Quantum energy of scalar vibrations on a three-dimensional net with coordination 5 and 6 at T = 1/8

The infinite net has sites A, B and C in each cell (r₁,r₂,r₃). The bonds are A–A(0,1,0), A–B, A–B(0,1,0), A–C(0,0,−1), B–B(0,1,0), B–C, B–C(−1,0,0), C–C(0,1,0) and their translates, where a bare letter means cell 0. Each site has one displacement u, with mass 1. Bonds have energy ½κ(u − u′)², with κ = 1 on every bond. With ħ and Boltzmann's constant 1, bound W, the excess of the quantum over the classical mean energy per mode.

Bounds are rounded outwards (lower ones down, upper ones up), and the gaps between them come from the printed numbers.

W is the mean of g = T(y coth y − 1), y = 4√x, over the eigenvalues x = ω² of D, the matrix of force constants. As a sum of 2Tx/(x + ν²) over Matsubara frequencies ν, g(x) has derivatives of alternating sign. The absolute entries of D map the site weights (2, 3, 2) to (22, 32, 22), at most 11 times as much, so x ≤ 11.

Summing the squares in a row of Dᵏ gives the diagonal of D²ᵏ.
At A, D²: 5² + 5×1² = 30; D⁴: 30² + 10² + 4×9² + 4×2² + 8×1² = 1348; D⁶: 196² + 86² + 2×71² + 2×70² + 4×29² + 2×16² + 4×13² + 2×12² + 12×3² + 16×1² = 70658.
At B, D²: 6² + 6×1² = 42; D⁴: 42² + 4×11² + 2×9² + 6×2² + 8×1² = 2442; D⁶: 314² + 2×106² + 2×103² + 2×70² + 4×32² + 2×29² + 2×17² + 2×16² + 2×15² + 2×13² + 16×3² + 16×1² = 159902.
At C, D²: 5² + 5×1² = 30; D⁴: 30² + 2×11² + 3×10² + 6×2² + 10×1² = 1476; D⁶: 202² + 2×103² + 2×87² + 86² + 4×32² + 2×29² + 2×16² + 2×15² + 6×13² + 16×3² + 14×1² = 92468.

For k = 0, 1, …, the moments mₖ = ⟨xᵏ⟩ begin 1, 16/3, 34, 712/3, 5266/3, 13532, 107676, 878622. The means of (11 − x)xᵏ begin 17/3, 74/3, 410/3, 2566/3, 17330/3, 41176.

A Gauss, Radau or Lobatto rule replaces the spectrum by a few weighted nodes with the same moments up to order K, fixing none, one or both ends of x's range as nodes. The others are the roots of a polynomial that is orthogonal under the weight which vanishes at those ends. The rule integrates a Hermite interpolant of g, whose remainder has one sign, so rules with a node at 0 give lower bounds and the others upper bounds.
K = 1: Lobatto gives (17/33) g(0) + (16/33) g(11), so W ≥ 0.743.
   Gauss gives g(16/3), so W ≤ 1.030.
K = 2: Radau gives (25/153) g(0) + (128/153) g(51/8), so W ≥ 0.951.
   Radau gives (289/339) g(74/17) + (50/339) g(11) ≈ 0.783 + 0.226, so W ≤ 1.009.
K = 3: Lobatto gives (249/2255) g(0) + 0.8155 g(205/37) + (247/3333) g(11) ≈ 0 + 0.8578 + 0.1136, so W ≥ 0.971.
   Gauss, from the roots of 25x² − 252x + 494, gives 0.4383 g(2.665) + 0.5617 g(7.415) ≈ 0.303 + 0.695, so W ≤ 0.998.
K = 4: Radau, from the roots of 247x² − 2908x + 7547, gives 0.05773 g(0) + 0.5239 g(3.862) + 0.4184 g(7.911) ≈ 0 + 0.449 + 0.536, so W ≥ 0.985.
   Radau, from the roots of 747x² − 6641x + 10892, gives 0.333857 g(2.16958) + 0.63527 g(6.7206) + 0.03087 g(11) ≈ 0.2041 + 0.7440 + 0.0473, so W ≤ 0.996.
K = 5: Lobatto, from the roots of 2723x² − 28795x + 65118, gives 0.04309 g(0) + 0.42597 g(3.277) + 0.51398 g(7.298) + 0.016960 g(11) ≈ 0 + 0.3323 + 0.6300 + 0.0260, so W ≥ 0.9883.
   Gauss, from the roots of 1307x³ − 19798x² + 84391x − 87148, gives 0.20320 g(1.5208) + 0.5244 g(5.208) + 0.27239 g(8.4190) ≈ 0.09991 + 0.53282 + 0.36113, so W ≤ 0.9939.
K = 6: Radau, from the roots of 43574x³ − 738625x² + 3738658x − 5306425, gives 0.02612 g(0) + 0.27448 g(2.3850) + 0.4971 g(5.875) + 0.2023 g(8.691) ≈ 0 + 0.1776 + 0.5403 + 0.2729, so W ≥ 0.9908.
   Radau, from the roots of 185212x³ − 2567879x² + 9846089x − 8884364, gives 0.1646 g(1.304) + 0.46437 g(4.649) + 0.36319 g(7.911) + 0.0078693 g(11) ≈ 0.0734 + 0.4426 + 0.4654 + 0.0121, so W ≤ 0.9935.

Gaps are relative to the last row's midpoint, W ≈ 0.993, and some odd K are skipped.
K | W ≥ | W ≤ | gap/W
6 | 0.9908 | 0.9935 | 0.27%
7 | 0.9915 | 0.9931 | 0.16%
8 | 0.99219 | 0.99293 | 0.075%
10 | 0.99253 | 0.99278 | 0.025%
12 | 0.992631 | 0.992715 | 0.0085%
14 | 0.992664 | 0.992694 | 0.0030%
16 | 0.992675 | 0.992686 | 0.0011%
These rules and 16 exact moments took 0.1 s. The Wigner–Kirkwood series begins 32/9 − 1088/45 + 729088/2835 − 43139072/14175 ≈ −2807, with growing terms. At K = 8, knowing only x ≤ 22 gives W ≤ 0.99299, and having no ceiling W ≤ 0.99304, which multiply the gap by 1.1 and 1.1.

Taking diagonal elements on A alone, with moments 1, 5, 30, 196, 1348, 9618, …, bounds its kinetic energy per coordinate: 0.5402500 ≤ ⟨p²/2m⟩ ≤ 0.5402551, where classically it is 1/16.